Stark shift of propargylarsine at 15 kV/cm

Treat propargylarsine (SMILES C#CC[AsH2]), with the dihedral C–C–As–(lone pair) near 60°, as a rigid rotor with principal axes a, b and c, ignoring nuclear spin and any torsion or inversion (whose tunnelling can average away a component of a real dipole). Its calculated dipole (B3LYP/def2-SVPD) is 0.21 D along the a axis, 0.69 D along the b axis and 0.21 D along the c axis. With no angular momentum about the field, a state is a function of the field's direction n = (x, y, z) in the frame (a, b, c). In GHz, with its rounded rotational constants, a coupling of 0.5034 per D·kV/cm and L = −i n×∇ on the unit sphere,

H = 17.2 L_x² + 2.08 L_y² + 1.91 L_z² − 1.59x − 5.21y − 1.59z.

Bound its lowest eigenvalue E, and how well 15 kV/cm orients the dipole. All claims are about this model, not about experiment.

Bounds, including derived ones and any figure marked "at least", are rounded outwards (lower ones down, upper ones up), and the field term's minimum is rounded down. Gaps and percentages come from the printed bounds.

The field term alone gives E ≥ −5.67454. To use the kinetic energy, take Barta's bound E ≥ min Hψ/ψ with ψ = exp(k·n). The linear part of this local energy is (3.99k_x − 1.59)x + (19.11k_y − 5.21)y + (19.28k_z − 1.59)z, and the rest is −17.2(n×k)_x² − 2.08(n×k)_y² − 1.91(n×k)_z². Cancelling the linear part, with k ≈ (0.398, 0.273, 0.0825), proves E ≥ −1.73. The better choice k = (0.26, 0.233, 0.0706) has

Hψ/ψ ≈ −0.5526x − 0.7574y − 0.2288z − 0.1141x² + 0.2314xy + 0.0764xz − 0.2148y² + 0.5659yz − 1.0744z².

Add 1.16(x² + y² + z² − 1), which is zero, and complete the squares:

1.046(x + 0.1106y + 0.0365z − 0.2642)² + 0.9324(y + 0.2989z − 0.3734)² + 0.0009105(z − 0.2912)² − 1.363.

Done in exact fractions, this gives E ≥ −1.364.

From above, k = (0.35, 0.265, 0.08) has |⟨n⟩| = coth 2|k| − 1/(2|k|) = 0.282803, with |k| = 0.446234, and energy (0.282803/0.446234)(1.995·0.35² + 9.555·0.265² + 9.64·0.08² − 1.59·0.35 − 5.21·0.265 − 1.59·0.08). Hence E ≤ −0.6890.

For a convergent ladder, keep the spherical harmonics up to J, and within the rest replace the field term by its minimum, about −5.67454. That lowers H and leaves only shell J + 1 coupled; higher shells lie above 1.91(J + 2)(J + 3) − 5.67454. At J = 0 the coupled levels solve E = −1.59²/[3(−1.685 − E)] − 5.21²/[3(13.435 − E)] − 1.59²/[3(13.605 − E)], and the bound is the least of all these.

J | lower | Ritz (upper) | gap/|E| | time
0 | −2.3 | 0 | 331% | 5 ms
1 | −0.699 | −0.679 | 2.9% | 5 ms
2 | −0.69459 | −0.69447 | 0.017% | 6 ms
3 | −0.69456600 | −0.69456563 | 5.3×10⁻⁵% | 6 ms
4 | −0.69456596 | −0.69456595 | 1.4×10⁻⁶% | 7 ms

So the exponentials miss E by 96% from below and 0.80% from above, and the ladder passes them at J = 1 and J = 2. Second-order perturbation theory, −(1.59²/3.99 + 5.21²/19.11 + 1.59²/19.28)/3 = −0.7284, is too low by at least 0.033. Harmonic libration about the field, with quanta 4.673 and 13.48, gives half their sum less 5.67454, or 3.402, too high by at least 4.0. Taken alone, the dipole along a gives [−0.20365, −0.20364], the dipole along b gives [−0.46750, −0.46749] and the dipole along c gives [−0.043657, −0.043656]; their sum is too low by at least 0.020.

E is concave in the field, and its slope against the relative field is −√(1.59² + 5.21² + 1.59²)⟨cos⟩, for the angle between dipole and field. At 14.85 and 15.15 kV/cm it is at least −0.68133 and −0.70793, against at most −0.69456 midway. So (−0.68133 + 0.69456)/0.01 ≤ √(1.59² + 5.21² + 1.59²)⟨cos⟩ ≤ (−0.69456 + 0.70793)/0.01, and for propargylarsine ⟨cos⟩ lies in [0.2331, 0.2357]. The last Ritz state has ⟨n⟩ = (0.226, 0.171, 0.052), uncertified, for a dipole along (0.28, 0.918, 0.28). The next eigenvalue of this H, 3.99 above E without a field, lies in [3.828246, 3.828247] by the last row's matrices, which is 4.52281 to 4.52282 above it.

Gaps and ratios use the printed bounds unless stated. Intermediate decimals and uncertified values are each rounded from full precision. The comparisons with E use the table's best bounds, which are tighter than the worked exponentials'.